The third gap of the optical superlattice −4 cos 2x + 2 cos 4x − 4 cos 10x

An atom on the infinite line has H = −d²/dx² + V with V = −4 cos 2x + 2 cos 4x − 4 cos 10x, of period π, in recoil units. Bound the gap between bands 3 and 4.

Bounds are rounded outwards (lower ones down, upper ones up). Percentages, and bounds on the gap for this V, come from the printed numbers.

V is even, so by Floquet theory gap n lies between the levels aₙ and bₙ that grow out of cos nx and sin nx. Here they are a₃ and b₃, of antiperiod π. Subdividing the period proves V ≥ v = −6.87, against −10 from the amplitudes alone.

a₃ is the second level among cos x, cos 3x, cos 5x, …, where
V cos x = −2 cos x − cos 3x + cos 5x − 2 cos 9x − 2 cos 11x
V cos 3x = −cos x − 2 cos 5x − cos 7x − 2 cos 13x
V cos 5x = cos x − 2 cos 3x − 2 cos 5x − 2 cos 7x + cos 9x − 2 cos 15x
V cos 7x = −cos 3x − 2 cos 5x − 2 cos 9x + cos 11x − 2 cos 17x
Twice the mean of f(H − E)g, for f and g up to cos 7x, is the matrix

  [−1 − E, −1, 1, 0]
  [−1, 9 − E, −2, −1]
  [1, −2, 23 − E, −2]
  [0, −1, −2, 49 − E]

At E = 8.753 its pivots in Gaussian elimination (exact in sign) are −9.75, 0.350, 1.70 and −0.355. As two are negative, min–max gives a₃ < 8.753. On the omitted waves H − E ≥ q² + v − E, where q ≥ 9 is the wave number. So the Schur complement is at least the matrix minus Σ uuᵀ/(q² + v − E), with u each wave's column of couplings. For the lower bound take E = 8.725:

omitted | u | denominator
cos 9x | (−2, 0, 1, −2) | 81 − 6.87 − 8.725 = 65.405
cos 11x | (−2, 0, 0, 1) | 121 − 6.87 − 8.725 = 105.405
cos 13x | (0, −2, 0, 0) | 169 − 6.87 − 8.725 = 153.405
cos 15x | (0, 0, −2, 0) | 225 − 6.87 − 8.725 = 209.405
cos 17x | (0, 0, 0, −2) | 289 − 6.87 − 8.725 = 273.405

The entries that change are
(1, 1): −9.725 − 4/65.405 − 4/105.405 ≈ −9.824106
(1, 3): 1 + 2/65.405 ≈ 1.030579
(1, 4): 0 − 4/65.405 + 2/105.405 ≈ −0.042183
(2, 2): 0.275 − 4/153.405 ≈ 0.248925
(3, 3): 14.275 − 1/65.405 − 4/209.405 ≈ 14.240609
(3, 4): −2 + 2/65.405 ≈ −1.969421
(4, 4): 40.275 − 4/65.405 − 1/105.405 − 4/273.405 ≈ 40.189725

The pivots become −9.82, 0.351, 1.72 and 0.526. As only one is negative, a₃ ≥ 8.725.

b₃ is the second level among sin x, sin 3x, sin 5x, …, where
V sin x = 2 sin x − 3 sin 3x + sin 5x + 2 sin 9x − 2 sin 11x
V sin 3x = −3 sin x − 2 sin 5x + 3 sin 7x − 2 sin 13x
V sin 5x = sin x − 2 sin 3x + 2 sin 5x − 2 sin 7x + sin 9x − 2 sin 15x
V sin 7x = 3 sin 3x − 2 sin 5x − 2 sin 9x + sin 11x − 2 sin 17x
Up to sin 7x the matrix is

  [3 − E, −3, 1, 0]
  [−3, 9 − E, −2, 3]
  [1, −2, 27 − E, −2]
  [0, 3, −2, 49 − E]

At E = 9.792 its pivots are −6.79, 0.533, 6.17 and −0.0107. As two are negative, b₃ < 9.792. For the lower bound take E = 9.76:

omitted | u | denominator
sin 9x | (2, 0, 1, −2) | 81 − 6.87 − 9.76 = 64.37
sin 11x | (−2, 0, 0, 1) | 121 − 6.87 − 9.76 = 104.37
sin 13x | (0, −2, 0, 0) | 169 − 6.87 − 9.76 = 152.37
sin 15x | (0, 0, −2, 0) | 225 − 6.87 − 9.76 = 208.37
sin 17x | (0, 0, 0, −2) | 289 − 6.87 − 9.76 = 272.37

The entries that change are
(1, 1): −6.76 − 4/64.37 − 4/104.37 ≈ −6.86047
(1, 3): 1 − 2/64.37 ≈ 0.96893
(1, 4): 0 + 4/64.37 + 2/104.37 ≈ 0.08130
(2, 2): −0.76 − 4/152.37 ≈ −0.78625
(3, 3): 17.24 − 1/64.37 − 4/208.37 ≈ 17.20527
(3, 4): −2 + 2/64.37 ≈ −1.96893
(4, 4): 39.24 − 4/64.37 − 1/104.37 − 4/272.37 ≈ 39.15359

The pivots become −6.86, 0.526, 6.17 and 0.188. As only one is negative, b₃ ≥ 9.76.

So 1.007 ≤ b₃ − a₃ ≤ 1.067. With other numbers of waves in each sector:

waves | a₃ | b₃ | uncertainty/gap | time
2 | [8.58, 9.10] | [9.40, 10.25] | 132% | 3 ms
3 | [8.716, 8.794] | [9.72, 9.96] | 31% | 3 ms
4 | [8.725, 8.753] | [9.760, 9.792] | 5.8% | 3 ms
5 | [8.725, 8.752] | [9.761, 9.789] | 5.3% | 3 ms
6 | [8.725, 8.752] | [9.762, 9.784] | 4.7% | 3 ms
7 | [8.72663, 8.72715] | [9.76293, 9.76336] | 0.092% | 3 ms
8 | [8.726647, 8.726660] | [9.762944, 9.763014] | 0.0080% | 3 ms
9 | [8.7266480, 8.7266495] | [9.7629463, 9.7629481] | 0.00032% | 3 ms

The gap therefore lies in [1.0362968, 1.0363001].

Perturbatively, a₃ − b₃ is about twice the amplitude for scattering from wave number −3 to 3. Keeping only forward steps:
−3 → −1 → 1 → 3: (−2)×(−2)×(−2)/(8×8) ≈ −0.125
−3 → −1 → 3: (−2)×1/8 ≈ −0.250
−3 → 1 → 3: 1×(−2)/8 ≈ −0.250
Twice their sum is about −1.25, which is 1.21 times the true value.

Changing one amplitude:

amplitude of cos 10x | a₃ − b₃
4 | [−1.15, −1.14]
0 | [−1.09, −1.08]
−2 | [−1.06, −1.05]
−4 | [−1.04, −1.03]
−8 | [−1.01, −1.00]
−12 | [−0.992, −0.991]